Which parts of the repulsion open the window

Example 1: phosphine with its P–H4 bond stretched to 1.60 Å, in 6-31G*

Phosphine (H₃P, SMILES P), with its P–H4 bond stretched from 1.39 to 1.60 Å. Its nuclei are fixed at these points, in Å:
P 0.049 0.126 0
H2 0.376 −0.778 1
H3 0.376 −0.778 −1
H4 −1.484 −0.332 0
We keep 8 electrons in 19 localized RHF/6-31G* orbitals, and freeze 10 core electrons. They are 4 filled, 3 empty valence and 12 outer.

H is the Hamiltonian in these orbitals, defined by its integrals rounded to doubles, and E₀ is its lowest singlet energy, in this finite basis and not the continuum. Energies are in millihartree, measured from the Hartree–Fock energy, rounded to −342.43319 hartree. Hartree–Fock means the solution that our iterations reach, which need not be the lowest. Bounds are proved, rounding errors included, and other numbers are only computed. The bounds are rounded outwards, and the windows between them come from the printed numbers. A solve can stop short of its optimum, usually by under 0.1 millihartree, so two solves of the same program can differ slightly.

A lower bound L comes from a semidefinite program that writes H − L as a sum of squares, plus terms that vanish at this electron number and spin. The P, Q and G conditions supply the squares O†O in which O is a sum of terms a_p a_q (P), of terms a†_p a†_q (Q), or of terms a†_p a_q and a constant (G). The T2′ condition supplies (C + u)†(C + u) + (C + v)(C + v)†, whose three-body parts cancel. Here C is a sum of cubic terms a†_p a_q a_r, and u and v are sums of single annihilators. The T1 condition supplies C†C + CC† with C a sum of terms a_p a_q a_r. For a singlet, T1 and T2′ each split by the spin of C, into a doublet and a quartet part. The quartet part of T2′ has no u or v, so it is plain T2. The dual program minimizes the energy over one- and two-electron density matrices that give the vanishing terms a zero mean and no allowed square a negative one. No real state need have these relaxed density matrices. A square's mean is a quadratic form in its coefficients, so each condition says that this form's matrix has no negative eigenvalue. To write it, we normal-order the terms with respect to Hartree–Fock, and count distinct products of spin-orbital operators as orthonormal.

In the tables of lower bounds, each row adds its own conditions to P, Q and G. T2′ there means its doublet part. Some rows restrict the index triples pqr of C, but not u and v. Occupied means filled in Hartree–Fock, and outer orbitals are the empty ones beyond the valence shells. Before the bound comes the lowest eigenvalue of the added matrix at the relaxed density matrices of P, Q and G (in the last row, of T1 and the T2 quartet at those of T2′), in thousandths. A negative eigenvalue is a violation, and any above −0.05 is shown as 0. Upper bounds come from selected-CI trial states of up to about a million determinants. For each state we try two or more choices of orbitals and starting point, suggested by a rough solve with the whole T2′ doublet, and keep the most promising. The number in brackets after each upper bound is the state's second-order perturbation correction, which estimates how far the bound is from the truth, unless the search has missed a lower state. Where a second-order correction has too many terms to sum, we estimate it from a random sample of them.

Write H as its Hartree–Fock energy plus F + V, where F is the Fock operator and V the repulsion, both normal-ordered with respect to Hartree–Fock. Without V the lower bound would be exact: the orbital energies have a gap of 532, and for any chemical potential μ in that gap, F − μ(N̂ − N) is a sum of squares, where N̂ counts the electrons and N is their number. To see what makes it inexact we now alter H, and let E₀ be the lowest singlet energy of each altered Hamiltonian.

First we replace V by λV, to see how fast each window opens. Second order (MP2) gives E₀ ≈ −104.7 λ². From the second table on, the exponent is the power of λ that the window follows since the table before, wherever both windows exceed 0.02.

At λ = 0.3, second order gives −9.4, and E₀ ≤ −10.047 (0.00).
conditions | T2′ triples | lowest eigenvalue | E₀ ≥ | window
P, Q and G alone | 0 | – | −12.108 | 2.061
T1 | – | −0.5 | −11.640 | 1.593
T2 quartet | – | −0.4 | −10.945 | 0.898
T2′ with no outer index | 343 | −0.4 | −11.985 | 1.938
T2′ in full | 6859 | −1.4 | −10.053 | 0.006
T2′, T1 and the T2 quartet | – | 0 | −10.053 | 0.006

At λ = 0.6, second order gives −37.7, and E₀ ≤ −43.303 (0.00).
conditions | T2′ triples | lowest eigenvalue | E₀ ≥ | window | exponent
P, Q and G alone | 0 | – | −52.621 | 9.318 | 2.2
T1 | – | −2.5 | −50.556 | 7.253 | 2.2
T2 quartet | – | −1.8 | −47.844 | 4.541 | 2.3
T2′ with no outer index | 343 | −1.9 | −51.995 | 8.692 | 2.2
T2′ in full | 6859 | −6.5 | −43.370 | 0.067 | –
T2′, T1 and the T2 quartet | – | 0 | −43.370 | 0.067 | –

At λ = 0.8, second order gives −67.0, and E₀ ≤ −81.507 (0.00).
conditions | T2′ triples | lowest eigenvalue | E₀ ≥ | window | exponent
P, Q and G alone | 0 | – | −99.881 | 18.374 | 2.4
T1 | – | −5.4 | −95.991 | 14.484 | 2.4
T2 quartet | – | −3.8 | −91.272 | 9.765 | 2.7
T2′ with no outer index | 343 | −4.3 | −98.600 | 17.093 | 2.4
T2′ in full | 6859 | −13.4 | −81.769 | 0.262 | 4.7
T2′, T1 and the T2 quartet | – | 0 | −81.769 | 0.262 | 4.7

At λ = 1, second order gives −104.7, and E₀ ≤ −135.870 (−0.02).
conditions | T2′ triples | lowest eigenvalue | E₀ ≥ | window | exponent
P, Q and G alone | 0 | – | −168.231 | 32.361 | 2.5
T1 | – | −10.1 | −161.819 | 25.949 | 2.6
T2 quartet | – | −7.2 | −154.704 | 18.834 | 2.9
T2′ with no outer index | 343 | −8.6 | −165.971 | 30.101 | 2.5
T2′ in full | 6859 | −24.3 | −136.707 | 0.837 | 5.2
T2′, T1 and the T2 quartet | – | 0 | −136.707 | 0.837 | 5.2

At λ = 1.2, second order gives −150.8, and E₀ ≤ −210.843 (−0.07).
conditions | T2′ triples | lowest eigenvalue | E₀ ≥ | window | exponent
P, Q and G alone | 0 | – | −264.175 | 53.332 | 2.7
T1 | – | −17.9 | −254.542 | 43.699 | 2.9
T2 quartet | – | −12.9 | −244.862 | 34.019 | 3.2
T2′ with no outer index | 343 | −16.7 | −260.530 | 49.687 | 2.7
T2′ in full | 6859 | −41.2 | −213.272 | 2.429 | 5.8
T2′, T1 and the T2 quartet | – | 0 | −213.272 | 2.429 | 5.8

Now we go back to the true F and V, but keep only some classes of V's terms. The class (pq|rs) holds the terms that move one electron from q to p and another from s to r, and their adjoints, where f is a filled orbital and e an empty one.
- (fe|fe): double excitations.
- (fe|ef): exchange between a hole and a particle.
- (ff|ee): attraction between a hole and a particle.
- (ff|ff): scattering of two holes.
- (ee|ee): scattering of two particles.
- (ff|fe): a hole making a particle–hole pair.
- (ee|fe): a particle making a particle–hole pair.
We start from all of them. Each round tries removing each class but the double excitations, and keeps the removal that leaves the narrowest T2′ window. We never keep the attraction without both kinds of scattering, which balance it. Before each result we give the first-order change in energy, from the previous trial state. The count of electrons is for the new trial state.

Round 1.
removed | first-order change | electrons in empty orbitals | E₀ ≤ | with P, Q and G, ≥ | window | lowest T2′ eigenvalue | with T2′, ≥ | window
(fe|ef) | −35.6 | 0.364 | −189.16 (−0.06) | −249.60 | 60.44 | −48.8 | −191.64 | 2.48
(ff|ee) | 181.6 | 0.033 | −62.16 (0.00) | −64.68 | 2.52 | −1.3 | −62.45 | 0.29
(ff|ff) and (ff|ee) | 135.3 | 0.044 | −71.21 (0.00) | −76.54 | 5.33 | −2.5 | −71.49 | 0.28
(ee|ee) and (ff|ee) | 128.4 | 0.047 | −73.77 (0.00) | −80.22 | 6.45 | −2.8 | −74.07 | 0.30
(ff|fe) | 1.7 | 0.197 | −140.93 (−0.03) | −188.03 | 47.10 | −37.4 | −142.97 | 2.04
(ee|fe) | 8.6 | 0.188 | −137.29 (−0.02) | −184.82 | 47.53 | −35.7 | −139.11 | 1.82
We remove (ff|ff) and (ff|ee).

Round 2.
removed | first-order change | electrons in empty orbitals | E₀ ≤ | with P, Q and G, ≥ | window | lowest T2′ eigenvalue | with T2′, ≥ | window
(fe|ef) | −9.7 | 0.061 | −83.05 (0.00) | −89.71 | 6.66 | −3.2 | −83.50 | 0.45
(ee|ee) | −12.9 | 0.068 | −87.41 (−0.01) | −104.80 | 17.39 | −9.4 | −87.57 | 0.16
(ff|fe) | 0.1 | 0.046 | −72.16 (0.00) | −77.88 | 5.72 | −2.5 | −72.41 | 0.25
(ee|fe) | 1.5 | 0.045 | −71.44 (0.00) | −77.26 | 5.82 | −2.5 | −71.71 | 0.27
We remove (ee|ee).

Round 3.
removed | first-order change | electrons in empty orbitals | E₀ ≤ | with P, Q and G, ≥ | window | lowest T2′ eigenvalue | with T2′, ≥ | window
(fe|ef) | −14.1 | 0.099 | −105.25 (−0.01) | −129.24 | 23.99 | −13.5 | −105.41 | 0.16
(ff|fe) | 0.2 | 0.071 | −88.98 (0.00) | −108.46 | 19.48 | −10.1 | −89.19 | 0.21
(ee|fe) | 2.6 | 0.068 | −87.71 (0.00) | −106.37 | 18.66 | −9.8 | −87.90 | 0.19
We remove (fe|ef).

Example 2: diphosphene, in 6-31G*

The definitions and methods carry over from above, with every symbol now referring to this example.

Diphosphene (H₂P₂, SMILES P=P, with its heavy atoms numbered from the left). Its nuclei are fixed at these points, in Å:
P1 0.107 −1.002 0
P2 −0.107 1.002 0
H3 −1.271 −1.268 0
H4 1.271 1.268 0
We keep 12 electrons in 30 localized RHF/6-31G* orbitals, and freeze 20 core electrons. They are 6 filled, 4 empty valence and 20 outer.

Energies are in millihartree, measured from the Hartree–Fock energy, rounded to −682.56652 hartree.

Write H as its Hartree–Fock energy plus F + V, where F is the Fock operator and V the repulsion, both normal-ordered with respect to Hartree–Fock. Without V the lower bound would be exact: the orbital energies have a gap of 364, and for any chemical potential μ in that gap, F − μ(N̂ − N) is a sum of squares, where N̂ counts the electrons and N is their number.

First we raise the energy of every empty orbital in F by δ, which weakens the correlation. Let E₂ be the second-order (MP2) energy. From the second table on, the exponent is the power of E₂ that the window follows since the table before, wherever both windows exceed 0.02.

At δ = 3000, E₂ = −52.0 and E₀ ≤ −54.140 (−0.03).
conditions | T2′ triples | lowest eigenvalue | E₀ ≥ | window
P, Q and G alone | 0 | – | −69.685 | 15.545
T1 | – | −0.6 | −66.924 | 12.784
T2′ with no outer index | 1000 | −0.7 | −69.063 | 14.923
T2′ in full | 27000 | −2.3 | −54.207 | 0.067
T2′, T1 and the T2 quartet | – | 0 | −54.207 | 0.067

At δ = 600, E₂ = −127.0 and E₀ ≤ −140.370 (−0.62).
conditions | T2′ triples | lowest eigenvalue | E₀ ≥ | window | exponent
P, Q and G alone | 0 | – | −182.195 | 41.825 | 1.1
T1 | – | −4.3 | −175.151 | 34.781 | 1.1
T2′ with no outer index | 1000 | −4.5 | −180.131 | 39.761 | 1.1
T2′ in full | 27000 | −14.2 | −141.541 | 1.171 | 3.2
T2′, T1 and the T2 quartet | – | 0 | −141.541 | 1.171 | 3.2

At δ = 200, E₂ = −170.0 and E₀ ≤ −195.273 (−1.8).
conditions | T2′ triples | lowest eigenvalue | E₀ ≥ | window | exponent
P, Q and G alone | 0 | – | −256.653 | 61.380 | 1.3
T1 | – | −9.4 | −247.745 | 52.472 | 1.4
T2′ with no outer index | 1000 | −8.2 | −253.322 | 58.049 | 1.3
T2′ in full | 27000 | −26.1 | −198.610 | 3.337 | 3.6
T2′, T1 and the T2 quartet | – | 0 | −198.610 | 3.337 | 3.6

At δ = 0, E₂ = −207.0 and E₀ ≤ −248.669 (−3.7).
conditions | T2′ triples | lowest eigenvalue | E₀ ≥ | window | exponent
P, Q and G alone | 0 | – | −333.567 | 84.898 | 1.6
T1 | – | −17.3 | −323.304 | 74.635 | 1.8
T2′ with no outer index | 1000 | −18.9 | −328.321 | 79.652 | 1.6
T2′ in full | 27000 | −42.7 | −256.153 | 7.484 | 4.1
T2′, T1 and the T2 quartet | – | 0 | −256.153 | 7.484 | 4.1

At δ = −70, E₂ = −225.1 and E₀ ≤ −280.147 (−5.1).
conditions | T2′ triples | lowest eigenvalue | E₀ ≥ | window | exponent
P, Q and G alone | 0 | – | −382.571 | 102.424 | 2.2
T1 | – | −25.1 | −370.747 | 90.600 | 2.3
T2′ with no outer index | 1000 | −33.8 | −375.158 | 95.011 | 2.1
T2′ in full | 27000 | −61.3 | −291.607 | 11.460 | 5.1
T2′, T1 and the T2 quartet | – | −0.1 | −291.607 | 11.460 | 5.1

Now we go back to the true F and V, but keep only some classes of V's terms.
We start from all of them.

Round 1.
removed | first-order change | electrons in empty orbitals | E₀ ≤ | with P, Q and G, ≥ | window | lowest T2′ eigenvalue | with T2′, ≥ | window
(fe|ef) | −82.5 | 0.994 | −396.33 (−12.4) | −624.95 | 228.62 | −143.9 | −428.03 | 31.70
(ff|ee) | 339.2 | 0.066 | −115.75 (−0.25) | −122.98 | 7.23 | −2.1 | −117.07 | 1.32
(ff|ff) and (ff|ee) | 251.4 | 0.087 | −131.74 (−0.47) | −145.91 | 14.17 | −4.1 | −133.28 | 1.54
(ee|ee) and (ff|ee) | 238.4 | 0.093 | −136.67 (−0.48) | −153.30 | 16.63 | −4.3 | −138.39 | 1.72
(ff|fe) | 3.8 | 0.420 | −260.43 (−4.7) | −417.00 | 156.57 | −114.3 | −278.56 | 18.13
(ee|fe) | 23.3 | 0.384 | −249.94 (−3.5) | −410.03 | 160.09 | −112.7 | −265.27 | 15.33
We remove (ff|ee).

Round 2.
removed | first-order change | electrons in empty orbitals | E₀ ≤ | with P, Q and G, ≥ | window | lowest T2′ eigenvalue | with T2′, ≥ | window
(fe|ef) | −18.2 | 0.098 | −138.74 (−0.40) | −148.57 | 9.83 | −2.6 | −141.11 | 2.37
(ff|ff) | −13.8 | 0.087 | −131.74 (−0.47) | −145.91 | 14.17 | −4.1 | −133.28 | 1.54
(ee|ee) | −17.4 | 0.093 | −136.67 (−0.48) | −153.30 | 16.63 | −4.3 | −138.39 | 1.72
(ff|fe) | 0.1 | 0.068 | −117.21 (−0.28) | −125.20 | 7.99 | −2.1 | −118.55 | 1.34
(ee|fe) | 3.0 | 0.066 | −115.72 (−0.26) | −123.75 | 8.03 | −2.1 | −116.99 | 1.27
We remove (ee|fe).

Example 3: phosphine with its P–H4 bond stretched to 2.30 Å, in 6-31G

The definitions and methods carry over from above, with every symbol now referring to this example.

Phosphine (H₃P, SMILES P), with its P–H4 bond stretched from 1.39 to 2.30 Å. Its nuclei are fixed at these points, in Å:
P 0.086 0.137 0
H2 0.413 −0.767 1
H3 0.413 −0.767 −1
H4 −2.118 −0.521 0
We keep 8 electrons in 14 localized RHF/6-31G orbitals, and freeze 10 core electrons. Filled in Hartree–Fock: 1 = sp(P), 2 = σ(P–H2), 3 = σ(P–H3), 4 = σ(P–H4). Empty: 5 = σ*(P–H2), 6 = σ*(P–H3), 7 = σ*(P–H4). Outer (empty, and beyond the valence shells): 8–11 = s, px, py, pz on P; 12 = s on H2; 13 = s on H3; 14 = s on H4.

Energies are in millihartree, measured from the Hartree–Fock energy, rounded to −342.29642 hartree.

In the tables of lower bounds, each row adds its own conditions to P, Q and G. Before the bound comes the lowest eigenvalue of the added matrix at the relaxed density matrices of P, Q and G, in thousandths.

Write H as its Hartree–Fock energy plus F + V, where F is the Fock operator and V the repulsion, both normal-ordered with respect to Hartree–Fock. Without V the lower bound would be exact: the orbital energies have a gap of 385, and for any chemical potential μ in that gap, F − μ(N̂ − N) is a sum of squares, where N̂ counts the electrons and N is their number.

First we replace V by λV, to see how fast each window opens. Second order (MP2) gives E₀ ≈ −77.4 λ². From the second table on, the exponent is the power of λ that the window follows since the table before, wherever both windows exceed 0.02.

At λ = 0.3, second order gives −7.0, and E₀ ≤ −7.635 (0.00).
conditions | T2′ triples | lowest eigenvalue | E₀ ≥ | window
P, Q and G alone | 0 | – | −8.756 | 1.121
T1 | – | −0.5 | −8.221 | 0.586
T2 quartet | – | −0.4 | −8.012 | 0.377
T2′ with p empty and q and r occupied, or the reverse | 560 | −0.6 | −7.836 | 0.201
T2′ in full | 2744 | −1.0 | −7.639 | 0.004

At λ = 0.5, second order gives −19.4, and E₀ ≤ −22.798 (0.00).
conditions | T2′ triples | lowest eigenvalue | E₀ ≥ | window | exponent
P, Q and G alone | 0 | – | −26.214 | 3.416 | 2.2
T1 | – | −1.5 | −24.584 | 1.786 | 2.2
T2 quartet | – | −1.4 | −24.070 | 1.272 | 2.4
T2′ with p empty and q and r occupied, or the reverse | 560 | −1.9 | −23.826 | 1.028 | 3.2
T2′ in full | 2744 | −3.1 | −22.812 | 0.014 | –

At λ = 0.7, second order gives −37.9, and E₀ ≤ −48.622 (0.00).
conditions | T2′ triples | lowest eigenvalue | E₀ ≥ | window | exponent
P, Q and G alone | 0 | – | −56.144 | 7.522 | 2.3
T1 | – | −3.6 | −52.630 | 4.008 | 2.4
T2 quartet | – | −3.4 | −51.793 | 3.171 | 2.7
T2′ with p empty and q and r occupied, or the reverse | 560 | −4.3 | −51.868 | 3.246 | 3.4
T2′ in full | 2744 | −7.3 | −48.686 | 0.064 | –

At λ = 1, second order gives −77.4, and E₀ ≤ −116.102 (0.00).
conditions | T2′ triples | lowest eigenvalue | E₀ ≥ | window | exponent
P, Q and G alone | 0 | – | −135.283 | 19.181 | 2.6
T1 | – | −9.8 | −126.747 | 10.645 | 2.7
T2 quartet | – | −10.4 | −125.841 | 9.739 | 3.1
T2′ with p empty and q and r occupied, or the reverse | 560 | −10.3 | −128.085 | 11.983 | 3.7
T2′ in full | 2744 | −20.5 | −116.519 | 0.417 | 5.3

At λ = 1.25, second order gives −120.9, and E₀ ≤ −213.674 (0.00).
conditions | T2′ triples | lowest eigenvalue | E₀ ≥ | window | exponent
P, Q and G alone | 0 | – | −250.893 | 37.219 | 3.0
T1 | – | −20.5 | −235.119 | 21.445 | 3.1
T2 quartet | – | −23.8 | −235.628 | 21.954 | 3.6
T2′ with p empty and q and r occupied, or the reverse | 560 | −17.5 | −242.683 | 29.009 | 4.0
T2′ in full | 2744 | −43.8 | −215.491 | 1.817 | 6.6

Now we go back to the true F and V, but keep only some classes of V's terms.
We start from all of them.

Round 1.
removed | first-order change | electrons in empty orbitals | E₀ ≤ | with P, Q and G, ≥ | window | lowest T2′ eigenvalue | with T2′, ≥ | window
(fe|ef) | −48.9 | 0.985 | −211.23 (0.00) | −252.72 | 41.49 | −54.9 | −212.83 | 1.60
(ff|ee) | 265.4 | 0.028 | −41.59 (0.00) | −42.53 | 0.94 | −0.8 | −41.74 | 0.15
(ff|ff) and (ff|ee) | 195.5 | 0.040 | −49.09 (0.00) | −51.74 | 2.65 | −1.9 | −49.26 | 0.17
(ee|ee) and (ff|ee) | 193.0 | 0.041 | −50.05 (0.00) | −52.66 | 2.61 | −1.7 | −50.22 | 0.17
(ff|fe) | 2.3 | 0.366 | −123.08 (0.00) | −155.31 | 32.23 | −51.5 | −124.45 | 1.37
(ee|fe) | 9.5 | 0.341 | −118.98 (0.00) | −153.67 | 34.69 | −49.1 | −120.32 | 1.34
We remove (ff|ee).

Round 2.
removed | first-order change | electrons in empty orbitals | E₀ ≤ | with P, Q and G, ≥ | window | lowest T2′ eigenvalue | with T2′, ≥ | window
(fe|ef) | −5.5 | 0.039 | −48.43 (0.00) | −49.63 | 1.20 | −0.9 | −48.67 | 0.24
(ff|ff) | −6.2 | 0.040 | −49.09 (0.00) | −51.74 | 2.65 | −1.9 | −49.26 | 0.17
(ee|ee) | −6.9 | 0.041 | −50.05 (0.00) | −52.66 | 2.61 | −1.7 | −50.22 | 0.17
(ff|fe) | 0.1 | 0.029 | −41.99 (0.00) | −43.08 | 1.09 | −0.8 | −42.14 | 0.15
(ee|fe) | 0.5 | 0.028 | −41.76 (0.00) | −42.90 | 1.14 | −0.8 | −41.91 | 0.15
We remove (ff|fe).

Round 3.
removed | first-order change | electrons in empty orbitals | E₀ ≤ | with P, Q and G, ≥ | window | lowest T2′ eigenvalue | with T2′, ≥ | window
(fe|ef) | −5.7 | 0.040 | −49.14 (0.00) | −50.58 | 1.44 | −1.1 | −49.37 | 0.23
(ff|ff) | −6.3 | 0.041 | −49.68 (0.00) | −52.63 | 2.95 | −1.9 | −49.83 | 0.15
(ee|ee) | −7.0 | 0.042 | −50.69 (0.00) | −53.67 | 2.98 | −1.8 | −50.86 | 0.17
(ee|fe) | 1.4 | 0.027 | −41.29 (0.00) | −42.14 | 0.85 | −0.8 | −41.41 | 0.12
We remove (ee|fe).

Last, we sort V's terms by how local they are. Put each empty orbital with the filled orbital that it has the largest exchange integral with. That gives the domains {1, 8, 10}, {2, 5, 11, 12}, {3, 6, 13} and {4, 7, 9, 14}, each with one pair of electrons. We keep all of F. The only terms that the last row lacks are those that transfer two electrons between domains.
terms kept | first-order change | electrons in empty orbitals | E₀ ≤ | with P, Q and G, ≥ | window | lowest T2′ eigenvalue | with T2′, ≥ | window
all four indices in one domain | – | 0.252 | −83.38 (0.00) | −83.72 | 0.34 | −5.9 | −83.41 | 0.03
also those that leave each electron in its own domain | −0.6 | 0.273 | −95.28 (0.00) | −97.42 | 2.14 | −15.1 | −95.34 | 0.06
also those that swap electrons between two domains | 2.0 | 0.283 | −96.79 (0.00) | −102.66 | 5.87 | −11.3 | −96.90 | 0.11
also those that transfer one electron in all | 0.1 | 0.303 | −107.62 (0.00) | −119.78 | 12.16 | −15.6 | −107.91 | 0.29